Entropy of a lattice gas with plaquette interactions

Each site of the infinite square lattice is empty (0) or occupied (1). Every 2×2 block has Boltzmann weight 1 with no particle, one particle or just an adjacent pair; and is otherwise forbidden. Bound κ = lim Z^(1/N), where Z sums these weights on a rectangle of N sites with free boundaries. The entropy per site is ln κ.

Bounds are rounded outwards (lower ones down, upper ones up). Gaps and percentages come from the printed numbers.

Let λₙ and μₙ be the growth factors of Z per row on an open strip and on a cylinder, with rows of n sites. Building Z column by column instead uses a matrix S that is symmetric, because the weights are mirror symmetric. Rayleigh's principle for S, with half of a strip as trial vector, gives κ^(n−m) ≥ λₙ/λₘ for odd m < n, and tr Sⁿ gives κⁿ ≤ μₙ for even n (Calkin–Wilf).

Each growth factor is the top eigenvalue of a transfer matrix T. Rows equivalent under spatial symmetry form one class, as do those joined by a slash, which continue alike. Entry (i, j) sums the weights of all rows of class j that can follow one of class i. Rows that are forbidden, or that nothing can follow, are left out.

Strip of 1, on 0, 1: T = [1 1; 1 1], so λ₁ = 2.
Strip of 2, on 00, 01, 11: T = [1 2 1; 1 1 0; 1 0 0] has the characteristic factor x² − 3x + 1, so λ₂ = (3 + √5)/2 ≈ 2.6180. Closing it changes nothing, so μ₂ = λ₂.
Strip of 3, on 000, 001/101, 010, 011/111: T = [1 3 1 3; 1 3 0 0; 1 0 1 0; 1 0 0 0] has the characteristic factor x² − 5x + 3, so λ₃ = (5 + √13)/2 ≈ 4.3028.
Cylinder of 3, on 000, 001, 011/111: T = [1 3 4; 1 1 0; 1 0 0] has the characteristic factor x² − 4x + 2, so μ₃ = 2 + √2 ≈ 3.4142.
Strip of 4, on 0000, 0001, 0010/0101, 0011/1011, 0110/0111/1111, 1001: T = [1 2 4 4 4 1; 1 2 2 2 0 1; 1 1 2 0 0 0; 1 1 0 0 0 0; 1 0 0 0 0 0; 1 2 0 0 0 1] has the characteristic factor x³ − 8x² + 12x − 4, so λ₄ ≈ 6.1563.
Cylinder of 4, on 0000, 0001/0101, 0011/0111/1111: T = [1 6 9; 1 3 0; 1 0 0] has the characteristic factor x² − 7x + 9, so μ₄ = (7 + √13)/2 ≈ 5.3028.
Strip of 5, on 00000, 00001, 00010, 00011, 00100/00101/10001/10101, 00110/00111/01101/10011/10111, 01001, 01010, 01011, 01110/01111/11011/11111: T = [1 2 2 2 5 10 2 1 2 5; 1 2 1 1 5 5 1 0 0 0; 1 1 2 1 0 0 1 1 1 0; 1 1 1 1 0 0 0 0 0 0; 1 2 0 0 5 0 0 0 0 0; 1 1 0 0 0 0 0 0 0 0; 1 1 1 0 0 0 1 0 0 0; 1 0 2 0 0 0 0 1 0 0; 1 0 1 0 0 0 0 0 0 0; 1 0 0 0 0 0 0 0 0 0] has the characteristic factor x³ − 12x² + 24x − 5, so λ₅ ≈ 9.5389.
Cylinder of 6, on 000000, 000001, 000011, 000101/010101, 000111/001011/010111, 001001, 001111/011011/011111/111111: T = [1 6 6 8 24 3 16; 1 4 2 4 4 1 0; 1 2 1 0 0 0 0; 1 3 0 4 0 0 0; 1 1 0 0 0 0 0; 1 2 0 0 0 1 0; 1 0 0 0 0 0 0] has the characteristic factor x² − 12x + 4, so μ₆ = 6 + 4√2 ≈ 11.657.

Each eigenvalue lies between a Rayleigh quotient and the largest ratio (Tv)ᵢ/vᵢ of a positive vector (Collatz–Wielandt), and what follows uses those enclosures unrounded, or the exact values. The table skips some odd n, takes the best m, and gives the least gap so far in ln κ over the entropy, Δ ≈ 0.407 per site.
n | m | κ ≥ | κ ≤ | gap/Δ | time
2 | 1 | 1.3090 | 1.6181 | 52% | <0.01 s
3 | 1 | 1.4667 | – | 24% | <0.01 s
4 | 1 | 1.4546 | 1.5175 | 8.4% | <0.01 s
5 | 3 | 1.4889 | – | 4.7% | <0.01 s
6 | 3 | 1.4849 | 1.5058 | 2.8% | <0.01 s
8 | 5 | 1.4964 | 1.5037 | 1.2% | <0.01 s
10 | 7 | 1.5006 | 1.5033 | 0.44% | <0.01 s
12 | 9 | 1.50221 | 1.50309 | 0.14% | 0.03 s
14 | 11 | 1.50275 | 1.50306 | 0.051% | 0.1 s
15 | 13 | 1.502964 | – | 0.016% | 0.1 s
16 | 13 | 1.502944 | 1.503052 | 0.014% | 0.6 s

Parity matters here: λ₃/λ₂ = 1.644 exceeds κ. In ln κ, the row n = 4 lies 8.0% of Δ below the best lower bound and 2.4% above the best upper one, whereas the naive λ₄^(1/4) = 1.575 lies 11% above the upper.

Altogether 1.502964 ≤ κ ≤ 1.503052, so 0.407439 ≤ ln κ ≤ 0.407498. Averaging each interaction independently, like Pauling, gives κ ≈ 2 × 9/16 = 1.1250, whose logarithm lies 71% of Δ below the lower bound.